Lower bounds from spin-reflection positivity for tetramethyleneethane in the Pariser–Parr–Pople model

The molecule is C₆H₈, with the SMILES [CH2]C(=C)C([CH2])=C. Its six carbons, numbered in that order, have one π orbital each, and the five bonds are 1–2–3, 4–5, 2–4 and 4–6. The Hamiltonian is H = −t Σ hᵢⱼ + U Σ nᵢ↑nᵢ↓ + Σ Vᵢⱼ(nᵢ − 1)(nⱼ − 1), where hᵢⱼ = Σσ (c†ᵢσ cⱼσ + h.c.) hops along a bond. Here t = 2.4 eV and U = 11.26 eV. The geometry is idealized as flat, with bonds of 1.4 Å and 120° angles; 1–2–4–5 is trans. The last sum has each pair of atoms once. At r Å apart, Vᵢⱼ is Ohno's form U/√(1 + (Ur/14.4)²) rounded to 0.01 eV, which at the shortest distances gives 7.59 eV at 1.40 Å, 5.25 eV at 2.425 Å and 4.68 eV at 2.80 Å.

E(M) is the lowest energy of this finite lattice model with six π electrons and Sᶻ = M, that is, with total spin at least M. We certify these energies and the spin gap.

Bounds are rounded outwards (lower ones down, upper ones up), unless marked ≈. Differences and percentages come from the printed numbers, and errors marked < are rounded up.

Atoms 1, 3 and 4 form one sublattice, against three in the other, and we start from half the difference, M = 0. Exchange particles and holes for the down spins, with a sign on one sublattice. A state becomes a 20×20 matrix W, indexed by the occupations a of three up electrons and b of three down holes. H acts as L(W) = TW + WT + D∘W, where T is the spinless hopping, ∘ multiplies entries, and D(a, b) = ½Σᵢⱼ Vᵢⱼ(aᵢ − bᵢ)(aⱼ − bⱼ) with Vᵢᵢ = 11.26 eV. Moving one electron from atom 1 to 2 costs D = 11.26 − 7.59 = 3.67 eV. The matrix V has no eigenvalue below 1.91 eV, so the cross term −a·Vb is minus a Gram matrix.

Replacing a Hermitian W by |W| can't raise that term and changes no other, so some lowest state has W₀ ⪰ 0 (Lieb). If W ≻ 0 and L(W) ⪰ eW, then E(0) tr(W₀W) = tr(W₀L(W)) ≥ e tr(W₀W). This matrix form of Barta's bound needs only 20×20 factorizations for 400 amplitudes. The Hückel levels are ±4.800, ±2.400 and 0 (twice) eV. W = 1 has L(W) = 2T, so the lowest three give e ≈ 2×(−7.200) = −14.400 eV. The best determinant found gives −9.66897 eV and a converged Lanczos vector −10.22344 eV. Errors below are measured from the latter, as shares of the correlation energy between the two, 0.55447 eV.

The matrix exp(−βT) is a projected spin-density-wave state, and multiplying its entries by exp(−gD), a Jastrow factor, keeps it positive (β and g are in 1/eV). With tr W² = 1 and δ = 10⁻⁷ added to the diagonal, the largest e and the Rayleigh quotient bracket E(0) (a dash is below −100):

β | g = 0 | g = 0.02 | g = 0.05 | g = 0.07 | g = 0.1
0.3 | [−14.7, −9.72] | [−11.4, −9.61] | [−11.04, −9.35] | [−11.16, −9.1] | [−11.4, −8.7]
0.5 | [–, −9.91] | [−33, −10.03] | [−12.0, −10.08] | [−10.66, −10.03] | [−10.87, −9.86]
0.7 | [–, −9.66] | [−58, −9.89] | [−17.8, −10.10] | [−12.1, −10.160] | [−10.84, −10.11]
1.5 | [–, −9.1] | [−85, −9.50] | [−32, −9.89] | [−22, −10.04] | [−13.8, −10.143]
3 | [–, −9.0] | [−97, −9.42] | [−35, −9.83] | [−23, −10.01] | [−14.4, −10.125]
10 | [–, −9.0] | [−97, −9.42] | [−35, −9.83] | [−23, −10.01] | [−14.5, −10.125]

The best lower bound here, at β = 0.5 and g = 0.07, errs by 79%, and the best upper bound, at β = 0.7 and g = 0.07, by 11%. Lanczos vectors grown from W = 1 needn't be positive, so δ is tuned for their lower bounds.

steps | least eigenvalue of W | δ | E(0) ≥ | error | E(0) ≤ | error
4 | −0.004 | 0.1 | −10.98 | 136% | −9.931 | 53%
8 | 0.004 | 0.01 | −10.323 | 18% | −10.2206 | 0.51%
12 | 0.006 | 0.001 | −10.2308 | 1.3% | −10.22343 | 0.0018%
16 | 0.006 | 3×10⁻⁵ | −10.22407 | 0.11% | −10.22344 | <0.002%

After 33 Lanczos steps, W's eigenvalues begin 0.685, 0.668, 0.167, 0.155 and 0.086. With δ = 10⁻⁷ it proves −10.22345 ≤ E(0) ≤ −10.22344 eV, in 0.01 s. Other sectors go the same way.

M | size of W | free electrons | E(M) ≥ | E(M) ≤ | E(M) − E(M − 1)
0 | 20 | −14.400 | −10.2235 | −10.2234 | –
1 | 15 | −14.400 | −10.1325 | −10.1324 | [0.0909, 0.0911]
2 | 6 | −9.600 | −6.7829 | −6.7828 | [3.3495, 3.3497]
3 | 1 | 0.000 | 0.0000 | 0.0000 | [6.7828, 6.7829]

So the ground state is a singlet, and the lowest state of higher spin is 0.0909 to 0.0911 eV above it, against 0.000 eV for free electrons.